Density-matrix bounds for chlorodiazene (HNNCl) as the N1–N2 bond stretches, (8e, 7o)

The model geometry is planar Cs, with these bond lengths in Å: N1–N2 1.20; N2–Cl 1.81; N1–H 1.04. Angles: Cl–N2–N1 112°, H–N1–N2 106°. Dihedral: H–N1–N2–Cl 180°. From there N1–N2 is set to r = 1.2, 1.4, 1.7, 2, 2.4 and 3 Å, the pieces moving rigidly. At each point H is the Coulomb Hamiltonian of 8 electrons in the 7 natural orbitals of a ¹A′ CASSCF/cc-pVDZ solution, with 12 inner orbitals (10 a′, 2 a″) kept full. This finite model is defined by its integrals in double precision, and its lower bounds say nothing about the continuum.

Orbitals at 1.2 Å (Cs labels; main atomic weights):
1 (a′): on N1; N1 2s 65%, N1 2p 26%
2 (a′): σ(N1–H, N1–N2); N1 2p 49%, N2 2p 31%
3 (a′): σ(N1–H, N1–N2); N1 2p 53%, H 1s 24%
4 (a″): π(N1–N2); N2 2p 49%, N1 2p 49%
5 (a″): π*(N1–N2); N1 2p 50%, N2 2p 48%
6 (a′): σ*(N1–H, N1–N2); N1 2p 43%, H 1s 29%
7 (a′): σ*(N1–H, N1–N2); H 1s 26%, N1 2s 23%, N1 2p 20%

E(r) is H's lowest singlet eigenvalue, in millihartree (mEh) from −568.899 hartree. The correlation energy will mean its depth below the restricted Hartree–Fock solution of H that is reached from Φ, the closed-shell determinant of these orbitals with most weight in that state. How do the lower bounds hold up along this path, and do MP2 or coupled cluster fall below them?

Energy bounds are rounded outwards (lower ones down, upper ones up), and MP2, CCSD and CCSD(T) energies towards E. The bounds' gaps, and the percentages that follow, come from the printed numbers.

⟨H⟩ is linear in the one- and two-electron density matrices (the moments), so its minimum under conditions that every state obeys is a lower bound, here certified in interval arithmetic. The minimizing moments are called the optimum. With annihilators a, occupations n = a†a and their total N, ⟨B†B⟩ ≥ 0 for any linear combination B of monomials aa (D), a†a† (Q) or a†a (G). For aaa (T1) or a†aa (T2), the three-electron terms cancel in ⟨B†B + BB†⟩ ≥ 0. The moments are spin-invariant, and obey the sum rules ⟨X(N − 8)⟩ = ⟨XS_z⟩ = 0 for X = 1 or a†a.

Full CI gives the trial state Ψ (¹A′), which is numerically exact, so the gaps below are the lower bounds' own slack.
r | natural occupations | weight of Φ | correlation energy | E ≤
1.2 Å | 2.00 1.98 1.98 1.93 0.08 0.02 0.02 | 0.94 | 108 | −108.135
1.4 Å | 1.99 1.98 1.96 1.86 0.14 0.04 0.02 | 0.90 | 142 | −86.231
1.7 Å | 1.99 1.97 1.89 1.70 0.31 0.11 0.03 | 0.79 | 206 | −10.126
2 Å | 2.00 1.97 1.70 1.41 0.59 0.30 0.03 | 0.59 | 232 | 37.402
2.4 Å | 2.00 1.97 1.35 1.12 0.88 0.65 0.03 | 0.34 | 233 | 51.904
3 Å | 2.00 1.97 1.12 1.03 0.97 0.88 0.03 | 0.23 | 233 | 53.296

Lower bounds, with each gap as a share of the correlation energy:
r | DQ | DQG | DQG+T1 | DQG+T1+T2
1.2 Å | −467 (332%) | −116.77 (8.0%) | −111.63 (3.2%) | −108.462 (0.30%)
1.4 Å | −557 (332%) | −98.51 (8.6%) | −91.92 (4.0%) | −86.982 (0.53%)
1.7 Å | −684 (327%) | −28.20 (8.8%) | −18.97 (4.3%) | −11.929 (0.88%)
2 Å | −794 (358%) | 22.06 (6.6%) | 30.16 (3.1%) | 35.577 (0.79%)
2.4 Å | −887 (403%) | 41.53 (4.5%) | 49.12 (1.2%) | 51.409 (0.21%)
3 Å | −981 (444%) | 47.51 (2.5%) | 52.380 (0.39%) | 53.218 (0.033%)
mean seconds | 0.09 | 0.2 | 0.3 | 2.1

Next is the DQG optimum, uncertified. An eigenvalue is the least value of a condition's mean square over B with coefficients of norm 1 (– if above −10⁻⁵).
r | DQG gap | largest difference from Ψ's occupations | T1 eigenvalue | T2 eigenvalue | gap closed by T1
1.2 Å | 8.635 | 0.012 | −0.0042 | −0.0057 | 60%
1.4 Å | 12.279 | 0.022 | −0.0062 | −0.0098 | 54%
1.7 Å | 18.074 | 0.013 | −0.016 | −0.029 | 51%
2 Å | 15.342 | 0.080 | −0.024 | −0.038 | 53%
2.4 Å | 10.374 | 0.054 | −0.053 | −0.087 | 73%
3 Å | 5.786 | 0.044 | −0.060 | −0.095 | 84%

At 1.2 Å, Ψ has the leading weights |2222000⟩ 0.941, |2220200⟩ 0.028, |2211110⟩ 0.0058 (digits are occupations of that point's natural orbitals, in order). The DQG optimum violates T1, for example on orbitals 2, 3 [σ(N1–H, N1–N2)] and 7 [σ*(N1–H, N1–N2)]. For B = a₇↑a₃↑a₂↑ (braces are anticommutators), {B†, B} = n₂↑n₃↑n₇↑ + (1−n₂↑)(1−n₃↑)(1−n₇↑) = 1 − n₂↑ − n₃↑ − n₇↑ + n₂↑n₃↑ + n₂↑n₇↑ + n₃↑n₇↑ has the mean 0.0007 in Ψ, but −0.0010 in that optimum. Alone, this inequality gives E ≥ −116.69, closing 0.9% of the gap.

That optimum also violates T2, for example on orbitals 2 [σ(N1–H, N1–N2)] and 6, 7 [σ*(N1–H, N1–N2)]. Take B₁ = a†₇↓a₆↑a₂↑ and B₂ = a†₆↓a₇↑a₂↑.
rounded mean of | Ψ | DQG
{B₁†, B₁} = n₂↑n₆↑(1−n₇↓) + (1−n₂↑)(1−n₆↑)n₇↓ = n₇↓ + n₂↑n₆↑ − n₂↑n₇↓ − n₆↑n₇↓ | 0.0105 | 0.0113
{B₂†, B₂} = n₂↑(1−n₆↓)n₇↑ + (1−n₂↑)n₆↓(1−n₇↑) | 0.0025 | 0.0004
{B₁†, B₂} = −[n₂↑ + (1−n₂↑)]a†₆↑a†₆↓a₇↓a₇↑ = −a†₆↑a†₆↓a₇↓a₇↑ | −0.0032 | −0.0041
In the last column the cross term's size exceeds the Cauchy–Schwarz limit √(0.0113×0.0004) = 0.0021. For B = B₁ + 2B₂, ⟨B†B + BB†⟩ = 0.0113 + 4×0.0004 − 4×0.0041 = −0.0035, against 0.0077 in Ψ. Alone, this 2×2 block gives E ≥ −116.74, closing 0.3% of the gap.

At 1.7 Å, where the DQG gap is largest in mEh, Ψ has the leading weights |2222000⟩ 0.793, |2220200⟩ 0.119, |2211110⟩ 0.033. The DQG optimum violates T2, for example on orbitals 3 [σ(N1–N2)], 4 [π(N1–N2)] and 6 [σ*(N1–N2)]. Take B₁ = a†₆↓a₆↑a₃↑ and B₂ = a†₄↓a₄↑a₃↑.
rounded mean of | Ψ | DQG
{B₁†, B₁} = n₃↑n₆↑(1−n₆↓) + (1−n₃↑)(1−n₆↑)n₆↓ = n₆↓ + n₃↑n₆↑ − n₃↑n₆↓ − n₆↑n₆↓ | 0.010 | 0.003
{B₂†, B₂} = n₃↑n₄↑(1−n₄↓) + (1−n₃↑)(1−n₄↑)n₄↓ | 0.004 | −0.001
{B₁†, B₂} = [n₃↑ + (1−n₃↑)]a†₄↓a†₆↑a₆↓a₄↑ = a†₄↓a†₆↑a₆↓a₄↑ | 0.005 | 0.010
The last column's −0.001 for B₂ is already impossible, and the cross term makes it worse. For B = B₁ − B₂, ⟨B†B + BB†⟩ = 0.003 − 0.001 − 2×0.010 = −0.018, against 0.004 in Ψ. Alone, this 2×2 block gives E ≥ −27.61, closing 3.3% of the gap.

That optimum also violates T1, for example on orbitals 4 [π(N1–N2)], 5 [π*(N1–N2)] and 6 [σ*(N1–N2)]. Take B₁ = a₆↓a₅↑a₄↑ and B₂ = a₆↑a₅↑a₄↓.
rounded mean of | Ψ | DQG
{B₁†, B₁} = n₄↑n₅↑n₆↓ + (1−n₄↑)(1−n₅↑)(1−n₆↓) = 1 − n₄↑ − n₅↑ − n₆↓ + n₄↑n₅↑ + n₄↑n₆↓ + n₅↑n₆↓ | 0.010 | 0.005
{B₂†, B₂} = n₄↓n₅↑n₆↑ + (1−n₄↓)(1−n₅↑)(1−n₆↑) | 0.004 | −0.002
{B₁†, B₂} = [n₅↑ + (1−n₅↑)]a†₄↑a†₆↓a₆↑a₄↓ = a†₄↑a†₆↓a₆↑a₄↓ | 0.005 | 0.010
The last column's −0.002 for B₂ is already impossible, and the cross term makes it worse. For B = B₁ − B₂, ⟨B†B + BB†⟩ = 0.005 − 0.002 − 2×0.010 = −0.017, against 0.004 in Ψ. Alone, this 2×2 block gives E ≥ −27.77, closing 2.4% of the gap.

At 3 Å, Ψ has the leading weights |2211110⟩ 0.236, |2222000⟩ 0.226, |2220200⟩ 0.209. The DQG optimum violates T1, for example on orbitals 3 [σ(N1–N2)], 4 [π(N1–N2)], 5 [π*(N1–N2)] and 6 [σ*(N1–N2)]. Take B₁ = a₅↓a₅↑a₃↑ and B₂ = a₆↓a₅↑a₄↑.
rounded mean of | Ψ | DQG
{B₁†, B₁} = n₃↑n₅↑n₅↓ + (1−n₃↑)(1−n₅↑)(1−n₅↓) = 1 − n₃↑ − n₅↑ − n₅↓ + n₃↑n₅↑ + n₃↑n₅↓ + n₅↑n₅↓ | 0.375 | 0.499
{B₂†, B₂} = n₄↑n₅↑n₆↓ + (1−n₄↑)(1−n₅↑)(1−n₆↓) | 0.160 | 0.024
{B₁†, B₂} = [n₅↑ + (1−n₅↑)]a†₃↑a†₅↓a₆↓a₄↑ = a†₃↑a†₅↓a₆↓a₄↑ | −0.244 | −0.186
In the last column the cross term's size exceeds the Cauchy–Schwarz limit √(0.499×0.024) = 0.109. For B = B₁ + 2B₂, ⟨B†B + BB†⟩ = 0.499 + 4×0.024 − 4×0.186 = −0.149, against 0.039 in Ψ. Alone, this 2×2 block, the better of two tried, gives E ≥ 47.64, closing 2.2% of the gap.

MP2, CCSD (iterated from the CISD amplitudes) and CCSD(T) are floating-point values for the same H, on the restricted Hartree–Fock solution that Φ relaxes to. A value below a lower bound is marked with the first rung that shows it. A – means that the method was not run, the reference being too poor, or did not converge. Unmarked values lie above E.
r | HOMO–LUMO gap (hartree) | MP2 | CCSD | CCSD(T)
1.2 Å | 0.78 | −91.2 | −107.29 | −107.61
1.4 Å | 0.61 | −67.3 | −84.2 | −84.73
1.7 Å | 0.43 | 3.5 | −3.6 | −5.3
2 Å | 0.43 | 223.4 | 52.7 | −68.3 < DQG
2.4 Å | 0.44 | 259.1 | – | –
3 Å | 0.46 | 261.7 | – | –
CCSD(T) is below this H's exact energy at 2 Å, by at least 35.577 − (−68.3) = 103.877 mEh (45% of the correlation energy).

One point's lower bound and another's upper bound enclose E(3 Å) − E(1.2 Å), which the trial energies put at 161.431.
conditions | at least | at most | width over that
DQG | 47.51 − (−108.135) = 155.645 | 53.296 − (−116.77) = 170.066 | 8.9%
DQG+T1 | 52.380 − (−108.135) = 160.515 | 53.296 − (−111.63) = 164.926 | 2.7%
DQG+T1+T2 | 53.218 − (−108.135) = 161.353 | 53.296 − (−108.462) = 161.758 | 0.25%
DQG proves that 1.2 Å is the lowest of these points in this orbital space, whereas DQ cannot rule out 1.4 Å, 1.7 Å, 2 Å, 2.4 Å or 3 Å.